Young-diagram inequalities for an SU(4) strip with four sites, one square and two heptagons per cell

For each n ∈ ℤ, the sites aₙ, bₙ, cₙ and dₙ have four states (colours), P swaps two sites, and

H = Σₙ [P(aₙ, cₙ) + P(bₙ, dₙ) + 2 [P(aₙ, dₙ) + P(cₙ, bₙ₊₁)] + P(bₙ, aₙ₊₁) + P(dₙ, cₙ₊₁)].

Bound the ground-state energy per cell, e, in exact rationals.

Bounds are rounded outwards (lower ones down, upper ones up), but values after ≈ are rounded to the nearest. The gap and percentages come from the printed bounds.

Averaged over n, let x = ⟨P(aₙ, cₙ) + P(bₙ, dₙ)⟩/2, y = ⟨P(aₙ, dₙ)⟩, z = ⟨P(bₙ, aₙ₊₁) + P(dₙ, cₙ₊₁)⟩/2 and u = ⟨P(cₙ, bₙ₊₁)⟩, so that e = 2x + 2y + 2z + 2u. A block here is two groups of sites, with one coupling inside each and one between them. The sum P(A) of all swaps in a group equals Σ(column − row) over the boxes of its Young diagram, which has at most four rows and is written by row lengths. The swaps across are P(A; B) = P(A ∪ B) − P(A) − P(B), and α⊗β → γ gives the diagrams of A, B and A ∪ B. A block's lowest level, averaged over its images under the lattice's symmetries, is a linear inequality on the means, and a linear program combines these.

Single bonds give x ≥ −1, y ≥ −1, z ≥ −1 and u ≥ −1, so e ≥ −2 − 2 − 2 − 2 = −8. Such blocks of three, four, five or six gain nothing in x, y, z and u alone.

Bring in the uncoupled p = ⟨P(dₙ, aₙ₊₁)⟩, which must cancel in the end:
- P(a₁, b₁, a₂, c₂; d₁) is least for [211]⊗[1] → [2111], at −5 + 2 = −3, so x + y + z + p ≥ −3.
- 2P(d₁, a₂; b₁) − P(d₁, a₂) is least for [11]⊗[1] → [111], at 2(−3 + 1) − (−1) = −3, tied with [2]⊗[1] → [21], so 2x + 2z − p ≥ −3.
Then e = (2/3)(x + y + z + p) + (2/3)(2x + 2z − p) + (4/3)y + 2u ≥ −2 − 2 − 4/3 − 2 = −22/3 ≈ −7.3333. An optimal point is x = −2/3, y = −1, z = −1, u = −1, p = −1/3.

Bring in the uncoupled q = ⟨P(aₙ, bₙ) + P(cₙ, dₙ)⟩/2 and r = ⟨P(aₙ, cₙ₊₁) + P(bₙ, dₙ₊₁)⟩/2, which must cancel in the end:
- 2P(a₁, b₁; d₁) − P(a₁, b₁) is least for [11]⊗[1] → [111], at 2(−3 + 1) − (−1) = −3, tied with [2]⊗[1] → [21], so 2x + 2y − q ≥ −3.
- P(a₁, d₁, a₂; b₁, c₂) is least for [21]⊗[11] → [2111], at −5 − 0 + 1 = −4, so 2x + 2z + q + r ≥ −4.
- 2P(a₁, c₂; d₁) − P(a₁, c₂) is least for [11]⊗[1] → [111], at 2(−3 + 1) − (−1) = −3, tied with [2]⊗[1] → [21], so 2y + 2z − r ≥ −3.
Then e = (1/2)(2x + 2y − q) + (1/2)(2x + 2z + q + r) + (1/2)(2y + 2z − r) + 2u ≥ −3/2 − 2 − 3/2 − 2 = −7. An optimal point is x = −1/2, y = −1, z = −1, u = −1, p = −1/2, q = 0, r = −1.

All two-group blocks of up to six among seven consecutive sites (ordered a₁, b₁, c₁, d₁, a₂, …), with 15 unknowns, give e ≥ −76/11 ≈ −6.9091 from 6 inequalities, a separate certificate that is not printed. The uncoupled p, q and r were picked with hindsight, by trying subsets of the means in this program's certificate.

From above, take products of antisymmetrized blocks. A swap is −1 inside one, and between blocks its mean is the chance of equal colours. Periods of 1, 2 and 3 cells were searched.
- Single sites, repeated every cell: give colour 1 to a₁, colour 2 to b₁, colour 3 to c₁ and colour 4 to d₁. Then x = 0, y = 0, z = 0 and u = 0, so e ≤ 0.
- Pairs, repeated every cell: antisymmetrize a₁d₁ in colours {1, 2} and c₁b₂ in colours {3, 4}. Then x = 0, y = −1, z = 0 and u = −1, so e ≤ −4.
- Up to four sites, repeated every cell: antisymmetrize a₁c₁d₁b₂ in a singlet. Then x = (−1 + 1/4)/2 = −3/8, y = −1, z = 1/4 and u = −1, so e ≤ −17/4 = −4.25.

Numerically, weighted clusters of 8 sites certify e ≥ −6.592 (0.8 s for the best cluster tried), and a matrix-product state of bond dimension 32 certifies e ≤ −4.933 (13 s). The gap between the rational bounds −76/11 (from all two-group blocks) and −17/4 is 2.66, about 38% of the best upper bound's depth below the infinite-temperature energy of 2.

The matrix-product state has x = −0.467, y = −0.921, z = −0.184, u = −0.894, p = 0.475, q = −0.237 and r = 0.040 (uncertified).